Bazley's bounds for two particles on a 3-sphere, with softened dipolar repulsion

Two spin-½ fermions on the surface of a 3-sphere in ℝ⁴ have H = −½(∇₁² + ∇₂²) + V, with V = 10/(1 + r³) along the chord r, for unit radius. E is the lowest level of symmetry ¹S, whose states are functions of r alone.

Bounds are rounded outwards (lower ones down, upper ones up). Gaps come from the printed numbers.

Write the state as f(r) times the free state with orbital momenta 0 and 0. On f, H = K + V, and means ⟨…⟩ have the weight r²(4 − r²)^(1/2) on [0, 2]. Here Krᵏ = ¼k(k + 4) rᵏ − k(k + 1) rᵏ⁻², so Kr² = −6 + 3r² and Kr⁴ = −20r² + 8r⁴. ⟨Krᵏ⟩ = 0 and ⟨r⟩ = μ = (64/15)/π ≈ 1.358122 give ⟨r²⟩ = 2, ⟨r³⟩ = (16/7)μ, ⟨r⁴⟩ = 5, ⟨r⁵⟩ = (128/21)μ, ⟨r⁶⟩ = 14, ⟨r⁷⟩ = (4096/231)μ, ⟨r⁸⟩ = 42, ⟨r⁹⟩ = (163840/3003)μ and ⟨r¹¹⟩ = (524288/3003)μ.

K has eigenfunctions f₀ = 1, f₁ = 1 − (1/2)r² and f₂ = 1 − (4/3)r² + (1/3)r⁴, at 0, 3 and 8, and ⟨f₁²⟩ = ⟨1 − r² + (1/4)r⁴⟩ = 1 − 2 + 5/4 = 1/4 and ⟨f₂²⟩ = ⟨1 − (8/3)r² + (22/9)r⁴ − (8/9)r⁶ + (1/9)r⁸⟩ = 1 − 16/3 + 110/9 − 112/9 + 14/3 = 1/9. If P projects on the first n, Schwarz's inequality gives Bazley's V ≥ P(PV⁻¹P)⁻¹P. K plus this smaller operator is an n × n matrix with all other levels untouched, so its levels are lower bounds. V⁻¹ = (1 + r³)/10 needs
⟨f₀|1 + r³|f₀⟩ = ⟨1 + r³⟩ = 1 + (16/7)μ
⟨f₀|1 + r³|f₁⟩ = ⟨1 − (1/2)r² + r³ − (1/2)r⁵⟩ = 1 − 1 + (16/7)μ − (64/21)μ = −(16/21)μ
⟨f₁|1 + r³|f₁⟩ = ⟨1 − r² + r³ + (1/4)r⁴ − r⁵ + (1/4)r⁷⟩ = 1/4 + (48/77)μ
⟨f₀|1 + r³|f₂⟩ = ⟨1 − (4/3)r² + r³ + (1/3)r⁴ − (4/3)r⁵ + (1/3)r⁷⟩ = (16/231)μ
⟨f₁|1 + r³|f₂⟩ = ⟨1 − (11/6)r² + r³ + r⁴ − (11/6)r⁵ − (1/6)r⁶ + r⁷ − (1/6)r⁹⟩ = −(752/3003)μ
⟨f₂|1 + r³|f₂⟩ = ⟨1 − (8/3)r² + r³ + (22/9)r⁴ − (8/3)r⁵ − (8/9)r⁶ + (22/9)r⁷ + (1/9)r⁸ − (8/9)r⁹ + (1/9)r¹¹⟩ = 1/9 + (1072/3861)μ.
Normalized, V⁻¹ ≈ [[0.4104, −0.2070, 0.02822], [−0.2070, 0.4386, −0.2041], [0.02822, −0.2041, 0.4394]], which is inverted before rounding.
n = 1 gives the level 10/(1 + (16/7)μ) ≈ 2.436 < 3, so E ≥ 2.436.
For n = 2, inverting and adding K gives [[3.197, 1.508], [1.508, 5.991]], with lowest eigenvalue 4.594 − √(1.397² + 1.508²) ≈ 2.538 < 8, so E ≥ 2.538.
For n = 3, inverting and adding K gives [[3.3406, 1.8831, 0.6600], [1.8831, 6.9695, 1.7226], [0.6600, 1.7226, 11.0336]], with lowest eigenvalue 2.539 < 15, so E ≥ 2.539.

Rayleigh–Ritz in the same functions gives upper bounds. Here are the bounds on E, with gaps relative to V's shift of this level, about 2.54.
n | lower | upper | gap
1 | 2.436 | 3.357 | 36%
2 | 2.5381 | 2.5428 | 0.19%
4 | 2.54050 | 2.54087 | 0.015%
8 | 2.540808946 | 2.540808962 | 6.3×10⁻⁷%
16 | 2.54080896061 | 2.54080896074 | 5.1×10⁻⁹%
Altogether 2.54080896061 ≤ E ≤ 2.54080896074.